A wire network of eight cells at flux 1/3 per square

· 1 1 ·
2 3 1 4
5 5 6 7
8 8 · ·

Equal digits mark the unit squares of one cell, and thin wires follow the cells' outlines. With f = 1/3 flux quanta per square, bound the lowest eigenvalue λ of (−i d/ds − a)², where a is the vector potential along a wire and junctions are Kirchhoff. In a superconductor, λ sets the Little–Parks shift of Tc.

Bounds are rounded outwards (lower ones down, upper ones up). Percentages come from the printed bounds.

From the picture's lower left corner, the junctions are at A(1, 3), B(3, 3), C(0, 2), D(1, 2), E(2, 2), F(3, 2), G(4, 2), H(0, 1), I(2, 1), J(3, 1). A ring of length P whose flux is δ from an integer costs at least (2πδ/P)². Share out each wire's kinetic energy among rings:

cells enclosed | wires | P | flux | level | share | share×level ≥
2 | AC AD CD | 4 | 1/3 | π²/36 | 1/5 | 0.0548
3 | AD AE DE | 4 | 1/3 | π²/36 | 1/10 | 0.0274
4 | BF BG FG | 4 | 1/3 | π²/36 | 1/5 | 0.0548
5 | CD CH DE EI HI | 6 | 2/3 | π²/81 | 1/5 | 0.0243
6 | EF EI FJ IJ | 4 | 1/3 | π²/36 | 1/5 | 0.0548
7 | FG FJ GJ | 4 | 1/3 | π²/36 | 3/10 | 0.0822
8 | HI HI′ | 6 | 2/3 | π²/81 | 2/5 | 0.0487
1, 3 | AB AD BF DE EF | 8 | 4/3 | π²/144 | 3/5 | 0.0411
1, 4 | AB AE BG EF FG | 10 | 4/3 | π²/225 | 1/5 | 0.0087
1, 6 | AB AE BF EI FJ IJ | 10 | 4/3 | π²/225 | 1/10 | 0.0043
5, 8 | CD CH DE EI HI′ | 8 | 4/3 | π²/144 | 1/10 | 0.0068
2, 3, 5 | AC AE CH EI HI | 8 | 4/3 | π²/144 | 3/10 | 0.0205
3, 5, 8 | AD AE CD CH EI HI′ | 10 | 5/3 | π²/225 | 1/10 | 0.0043
1, 2, 3, 5, 6 | AB AC BF CH FJ HI IJ | 12 | 8/3 | π²/324 | 1/10 | 0.0030

No wire's shares may exceed 1 in all, and each wire collects share×level from every ring through it. The phase θ is for later.

wire | cells beside it | ℓ | θ = 2πf∫x dy | share used | cost per probability
AB | 1 | 4 | −4π/3 | 1 | 0.0411 + 0.0087 + 0.0043 + 0.0030 = 0.0571
AC | 2 | 2 | 0 | 3/5 | 0.0548 + 0.0205 + 0.0030 = 0.0783
AD | 2, 3 | 1 | −2π/3 | 1 | 0.0548 + 0.0274 + 0.0411 + 0.0043 = 0.1276
AE | 1, 3 | 2 | −4π/3 | 4/5 | 0.0274 + 0.0087 + 0.0043 + 0.0205 + 0.0043 = 0.0652
BF | 1, 4 | 1 | −2π | 1 | 0.0548 + 0.0411 + 0.0043 + 0.0030 = 0.1032
BG | 4 | 2 | −8π/3 | 2/5 | 0.0548 + 0.0087 = 0.0635
CD | 2, 5 | 1 | 0 | 3/5 | 0.0548 + 0.0243 + 0.0068 + 0.0043 = 0.0902
CH | 5 | 1 | 0 | 4/5 | 0.0243 + 0.0068 + 0.0205 + 0.0043 + 0.0030 = 0.0589
DE | 3, 5 | 1 | 0 | 1 | 0.0274 + 0.0243 + 0.0411 + 0.0068 = 0.0996
EF | 1, 6 | 1 | 0 | 1 | 0.0548 + 0.0411 + 0.0087 = 0.1046
EI | 5, 6 | 1 | −4π/3 | 1 | 0.0243 + 0.0548 + 0.0043 + 0.0068 + 0.0205 + 0.0043 = 0.1150
FG | 4, 7 | 1 | 0 | 7/10 | 0.0548 + 0.0822 + 0.0087 = 0.1457
FJ | 6, 7 | 1 | −2π | 7/10 | 0.0548 + 0.0822 + 0.0043 + 0.0030 = 0.1443
GJ | 7 | 2 | −8π/3 | 3/10 | 0.0822
HI | 5, 8 | 2 | 0 | 1 | 0.0243 + 0.0487 + 0.0205 + 0.0030 = 0.0965
HI′ | 8 | 4 | 4π/3 | 3/5 | 0.0487 + 0.0068 + 0.0043 = 0.0598
IJ | 6 | 1 | 0 | 2/5 | 0.0548 + 0.0043 + 0.0030 = 0.0621

The cheapest wire bounds the whole, so λ ≥ 0.0571, set by AB. From above, London's trial state has constant modulus. If its phase winds (1, 0, 0, 0, 1, 0, 1, 1) times around the cells, its loop currents 2πj obey Kirchhoff's equations, with lengths as resistances and winding − flux as the source:

8j₁ − 2j₃ − j₄ − j₆ = 1 − 1
4j₂ − j₃ − j₅ = −1/3
−2j₁ − j₂ + 4j₃ − j₅ = −1/3
−j₁ + 4j₄ − j₇ = −1/3
−j₂ − j₃ + 6j₅ − j₆ − 2j₈ = 1 − 2/3
−j₁ − j₅ + 4j₆ − j₇ = −1/3
−j₄ − j₆ + 4j₇ = 1 − 1/3
−2j₅ + 6j₈ = 1 − 2/3

Thus j ≈ (−0.0454, −0.1072, −0.1254, −0.0601, 0.0299, −0.0526, 0.1385, 0.0655), and Σj×(right side) ≈ 0.2392. Times 4π², over the total length 28, this gives λ ≤ 0.3373. The windings (1, 0, 0, 0, 1, 0, 0, 1) give the next-lowest value, 0.3570.

Solving on each wire gives an exact count. The levels below k² number Σ⌊kℓ/π⌋ plus the negative pivots of the Hermitian matrix with diagonal Σ cot kℓ and off-diagonals −Σexp(iθ)/sin kℓ.

Here every kℓ is below π, so only the pivots count.

k | pivots, A to J | count
0.4693 | 3.12, 2.04, 4.10, 3.18, 5.14, 3.88, 1.66, 0.775, 0.876, 0.027 | 0
0.4694 | 3.12, 2.03, 4.10, 3.18, 5.13, 3.87, 1.66, 0.774, 0.865, −0.0097 | 1

The count gives 0.220242 ≤ λ ≤ 0.220337. The rings reach 26% of that upper bound, and London's exceeds it by 53%.

The three methods at this and other fields:

flux f | rings' bound, best shares | λ | London's bound | windings
1/16 | 0.0324 | 0.0525 to 0.0526 | 0.0547 | (0, 0, 0, 0, 0, 0, 0, 0)
1/8 | 0.0723 | 0.134 to 0.135 | 0.152 | (1, 0, 0, 0, 0, 0, 0, 0)
3/16 | 0.0780 | 0.143 to 0.144 | 0.167 | (1, 0, 0, 0, 1, 0, 0, 0)
1/4 | 0.0685 | 0.178 to 0.179 | 0.222 | (1, 0, 0, 0, 1, 0, 0, 0)
1/3 | 0.0588 | 0.220242 to 0.220337 | 0.338 | (1, 0, 0, 0, 1, 0, 1, 1)
3/8 | 0.100 | 0.215 to 0.216 | 0.380 | (1, 0, 0, 0, 1, 0, 1, 1)
1/2 | 0.0601 | 0.154 to 0.155 | 0.347 | (2, 1, 0, 0, 1, 0, 1, 1)